Bose–Bose mixture on the Cairo pentagonal lattice at filling 1/2 + 1/2

Each site of the infinite Cairo pentagonal lattice holds any number of bosons a and b, with n = n_a + n_b. An A site (1/3 of all) has 4 AB bonds, and a B site has 2 AB bonds and 1 BB bond.
H = −Σ_AB K_ij − Σ_BB K_ij + Σ u_i, with K_ij = a_i†a_j + ¼b_i†b_j + h.c. and u = (3/2)n_a(n_a − 1) + (3/2)n_b(n_b − 1) + 6n_a n_b.
Bound e, the lowest energy per site at mean density ⟨n_a⟩ = 1/2 and ⟨n_b⟩ = 1/2.

Bounds and percentage ranges are rounded outwards (lower ends down, upper ends up). Gaps and other percentages come from the printed numbers.

Anderson's bound writes H as a sum of overlapping cluster Hamiltonians h, each at least its lowest level. A chemical potential handles the density: replacing u by v = u + 0.7n_a − 1.68n_b shifts e by −0.49. Each h conserves N = Σ n, so small N can be diagonalized (levels at or near the minimum are rounded down, to certified floors). For the tail of large N, h is bounded by a sum of one-site floors, since K_ij ≤ κ_i + κ_j with κ = n_a + ¼n_b, and minimizing over the composition gives u ≥ (3/2)n² − (3/2)n. Of the coefficients of n_a and n_b, the lower is used for n.
An AB bond, from A to B, has h = −K₁₂ + ¼v₁ + (1/3)v₂. On |0, ab⟩, |b, a⟩, |a, b⟩, |ab, 0⟩ it is [251/150, −1/4, −1, 0; −1/4, −14/75, 0, −1; −1, 0, −0.385, −1/4; 0, −1, −1/4, 1.255]. For N = 0…4 the lowest levels, with their (N_a, N_b), are 0, −0.796 (1, 0), −1.207 (0, 2), −1.2075 (3, 0), −0.793 (4, 0). For whole n the floor is 0.375n² − 1.2n ≥ 0.7n − 2.325 on A and 0.5n² − 1.31n ≥ 0.7n − 2.02 on B, so h ≥ 0.7N − 4.345, which is at least −0.845 from N = 5 on.
A BB bond has h = −K₁₂ + (1/3)(v₁ + v₂). On |a, b⟩, |ab, 0⟩ (symmetrized) it is [−49/150, −5/4; −5/4, 251/150]. For N = 0…3 the lowest levels, with their (N_a, N_b), are 0, −0.81 (0, 1), −1.3272 (0, 2), −1.253 (0, 3). For whole n the floor is 0.5n² − 1.31n ≥ 0.2n − 1.02 on each end, so h ≥ 0.2N − 2.04, which is at least −1.24 from N = 4 on.
So e ≥ 0.49 + 4/3 × (−1.2075) + 1/3 × (−1.3272) ≥ −1.563.

For the star of bonds around an A site, let h be 0.84u + 0.6n_a − 0.89n_b at the centre, plus the mean of 0.78u + 1.46n_a − 0.68n_b − 2.76K over its 4 AB neighbours. For N = 0…10 the lowest levels, with their (N_a, N_b), are 0, −1.029 (0, 1), −1.437 (2, 0), −1.76 (3, 0), −1.913 (4, 0), −1.9391 (0, 5), −1.799 (0, 6), −1.531 (0, 7), −1.155 (0, 8), −0.661 (0, 9), −0.003 (0, 10). For whole n the floor is 1.26n² − 3.42n ≥ 0.9n − 3.6 on the centre and 0.2925n² − 0.635n ≥ 0.9n − 1.9725 on each of 4 tips, so h ≥ 0.9N − 11.49, which is at least −1.59 from N = 11 on.
For the star of bonds around a B site, let h be 0.47u + 0.22n_a − 0.55n_b at the centre, plus the mean of 0.08u + 0.265n_a − 0.075n_b − 0.62K over its 2 AB neighbours, plus 0.14u + 0.18n_a − 0.15n_b − 0.5K for its BB neighbour. For N = 0…8 the lowest levels, with their (N_a, N_b), are 0, −0.605 (0, 1), −0.799 (0, 2), −0.883 (0, 3), −0.95 (4, 0), −0.951 (5, 0), −0.891 (6, 0), −0.773 (7, 0), −0.598 (8, 0), and none is below −0.369 from there to N = 11. For whole n the floor is 0.705n² − 1.605n ≥ 0.3n − 1.2 on the centre, 0.06n² − 0.2375n ≥ 0.3n − 1.19 on each of 2 tips and 0.21n² − 0.53n ≥ 0.3n − 0.82 on one tip, so h ≥ 0.3N − 4.4, which is at least −0.8 from N = 12 on.
The stars add up to H with u replaced by u + 1.13n_a − 1.04n_b, so e ≥ −0.045 + 1/3 × (−1.9391) + 2/3 × (−0.951) ≥ −1.326.

Trial states bound e from above. The best Gutzwiller product of one-site states that was found without phase separation has probabilities P(0), P(1), … ≈ 0.203, 0.594, 0.186, 0.016, 0.001, <0.001, … with |⟨a⟩| = 0.71 and |⟨b⟩| = 0.55 on A, and 0.181, 0.657, 0.153, 0.009, <0.001, … with |⟨a⟩| = 0.59 and |⟨b⟩| = 0.60 on B. From its unrounded amplitudes, on-site energy 0.7711 and hopping −1.6139 give e ≤ −0.842. Products of clusters of 2 sites, holding 1/4 of the AB bonds and 1/2 of the BB bonds, give −0.871. Those of 3 sites, holding 1/4 of the AB bonds and all the BB bonds, give −0.886. Separating the species, each at density 1, in a cluster product, gives 1/2 × (−2.2285) + 1/2 × (−0.1255), or e ≤ −1.177.

In the table, a cluster's bonds first have equal weights within a class, each with its share of its ends. Then each u, n_a, n_b and bond gets its own weight. The chemical potential is optimized for every entry. Sectors up to the listed N (lower for a row's smaller clusters) are certified one by one, on symmetric states, which hold the lowest level by Perron–Frobenius. Gaps from the reweighted bounds to −1.177 are relative to T = 1.79, the size of the hopping energy in the phase-separated state.
clusters | sites | N ≤ | states in the largest sector | e ≥ (equal) | e ≥ (reweighted) | gap | seconds
bonds | 2, 2 | 18 | 100 | −1.562 | −1.522 | 19% | 2
pairs of adjacent bonds of one class + BB bonds | 3, 3, 2 | 8 | 117 | −1.459 | −1.413 | 13% | 1
stars | 5, 4 | 16 | 12604 | −1.355 | −1.314 | 7.7% | 35

Once averaged over the lattice's symmetries, a state has the same ⟨n⟩, ⟨u⟩ and ⟨K⟩ throughout each class, and reweighting exploits that. The optimum of the equally weighted stars has these uncertified averages:
part | averages | its best share of the class's u or K
α: 1 A site of degree 4 | ⟨n⟩ = 1.08, ⟨u⟩ = 1.02 | 0.84
β: 4 B sites of degree 1 | ⟨n⟩ = 0.96, ⟨u⟩ = 0.66 | 0.39
4 AB bonds α–β | ⟨K⟩ = 1.86 | 0.69
γ: 1 B site of degree 3 | ⟨n⟩ = 0.97, ⟨u⟩ = 0.23 | 0.47
δ: 2 A sites of degree 1 | ⟨n⟩ = 1.02, ⟨u⟩ = 0.21 | 0.16
ε: 1 B site of degree 1 | ⟨n⟩ = 1.00, ⟨u⟩ = 0.19 | 0.14
2 AB bonds γ–δ | ⟨K⟩ = 0.28 | 0.31
1 BB bond γ–ε | ⟨K⟩ = 0.29 | 1.00
After reweighting, ⟨u⟩ = 0.67 on A sites, ⟨u⟩ = 0.46 on B sites, ⟨K⟩ = 1.12 on AB bonds and ⟨K⟩ = 1.06 on BB bonds. Leaving the weights of n, of u or of the bonds unoptimized gives −1.318, −1.320 or −1.314. With all weights free, also making equivalent sites agree on every P(n) up to n = 4 gives −1.313. Thus −1.313 ≤ e ≤ −1.177, and the Gutzwiller bound is too high by 18% to 27% of T.

With the hopping scaled by s, using reweighted pairs of adjacent bonds of one class + BB bonds:
s | e ≥ | Gutzwiller e ≤
1/4 | −0.159 | −0.0003
1/2 | −0.522 | −0.157
3/4 | −0.952 | −0.461
5/4 | −1.892 | −1.262
3/2 | −2.382 | −1.705
2 | −3.383 | −2.634
As e is concave in s, the true hopping energy at s = 1 is at least (−3.383 + 1.177)/1 = −2.206 and at most (−1.177 + 0.159)/0.75 < −1.357.